The one-dimensional soft-Coulomb model of H₂

Two electrons on a continuous line repel by w(r) = 1/√(r² + 2.25), in atomic units. Fixed nuclei of charges 1 and 1 at x = −1.5 and 1.5 attract each with v(x) = −1/√((x + 1.5)² + 2.25) − 1/√((x − 1.5)² + 2.25). E is the lowest singlet, and E′ the second singlet. Nuclear repulsion is not included.

Bounds, including those on v and orbital energies, are rounded outwards (lower ones down, upper ones up). Gaps come from the printed numbers.

Cutting the line at ±18 with Neumann conditions can only lower E, and v ≥ −0.112 outside. With one or two electrons out there, their repulsion dropped and the rest bounded as below, the energy is at least −0.866 − 0.112 = −0.978 or −2 × 0.112 = −0.224. So a lower bound for |x| < 18 holds on the whole line, up to −0.978.

At the nuclei, v(1.5) = −1/√11.25 − 2/3 = −0.965. Inside the cuts, orbitals 1 to 7 have energies of at least −0.866, −0.632, −0.402, −0.278, −0.199, −0.152, −0.123. Dropping w gives E ≥ −2 × 0.866 = −1.732.

A preliminary trial state gives E ≤ −1.3. Bazley's inequality w ≥ P[P(w + c)⁻¹P]⁻¹P − c holds for any projection P and shift c > 0. If P keeps the orbital products with energy under the cutoff −1.3 + c, all others stay at or above −1.3, and a finite matrix gives the bound. For the orbitals (1,1) alone, ⟨w⟩ ≈ 0.474 would become 1/2.252 − 0.02 ≈ 0.424 at c = 0.02. The cutoff −1.28 keeps (1,1) and (1,2), where 1/(w + 0.02) ≈ [[2.252, 0], [0, 2.232]]. From unrounded entries and orbital energies, H becomes [[−1.30604, 0], [0, −1.06883]], which gives −1.307. The best trial state's main configurations in the first eight orbitals have these uncertified weights.
orbitals | energy | in that matrix's lowest state | in the best trial state (hard-wall orbitals)
(1,1) | −2 × 0.866 = −1.732 | 1.0000 | 0.8834
(2,2) | −2 × 0.632 = −1.264 | left out | 0.0584
(1,3) | −0.866 − 0.402 = −1.268 | left out | 0.0559
(1,5) | −0.866 − 0.199 = −1.065 | left out | 0.0009
(2,4) | −0.632 − 0.278 = −0.910 | left out | 0.0004
(3,3) | −2 × 0.402 = −0.804 | left out | 0.0002
(1,7) | −0.866 − 0.123 = −0.989 | left out | 0.0002
all others | – | under 0.0005 | 0.0006

Rayleigh–Ritz with walls at ±18 gives upper bounds, and gaps are relative to w's effect, 0.431.
c | cutoff | Neumann states | lower | upper | gap | time
0.02 | −1.28 | 2 | −1.307 | −1.255 | 12% | 30 ms
0.3 | −1 | 8 | −1.3021 | −1.3003 | 0.42% | 30 ms
0.7 | −0.6 | 25 | −1.30159 | −1.30110 | 0.11% | 30 ms
1.5 | 0.2 | 105 | −1.301469 | −1.301395 | 0.017% | 40 ms
3 | 1.7 | 269 | −1.3014505 | −1.3014416 | 0.0021% | 80 ms
So −1.3014505 ≤ E ≤ −1.3014416. Removing one electron leaves H₂⁺ in [−0.86507, −0.86506], costing 0.4363716 to 0.4363905.

The same method encloses the other state.
state | bound without w (inside the cuts) | main orbitals and weight | lower | upper | minus E
second singlet | −1.498 | (1,2), 76% | −1.0775655 | −1.0775572 | [0.2238761, 0.2238933]

Moving the two nuclei gives:
distance | nuclear repulsion | that plus E | E′ − E
2 | w(2) = 0.4000 | [−1.01665, −1.01664] | [0.26965, 0.26967]
2.5 | w(2.5) = 0.3430 | [−1.01452, −1.01451] | [0.24479, 0.24483]
3 | w(3) = 0.298142397 | [−1.0033082, −1.0032992] | [0.2238761, 0.2238933]
3.5 | w(3.5) = 0.2626 | [−0.98922, −0.98921] | [0.20877, 0.20879]
4.5 | w(4.5) = 0.2108 | [−0.96614, −0.96613] | [0.19749, 0.19752]
The total rises at each step outwards.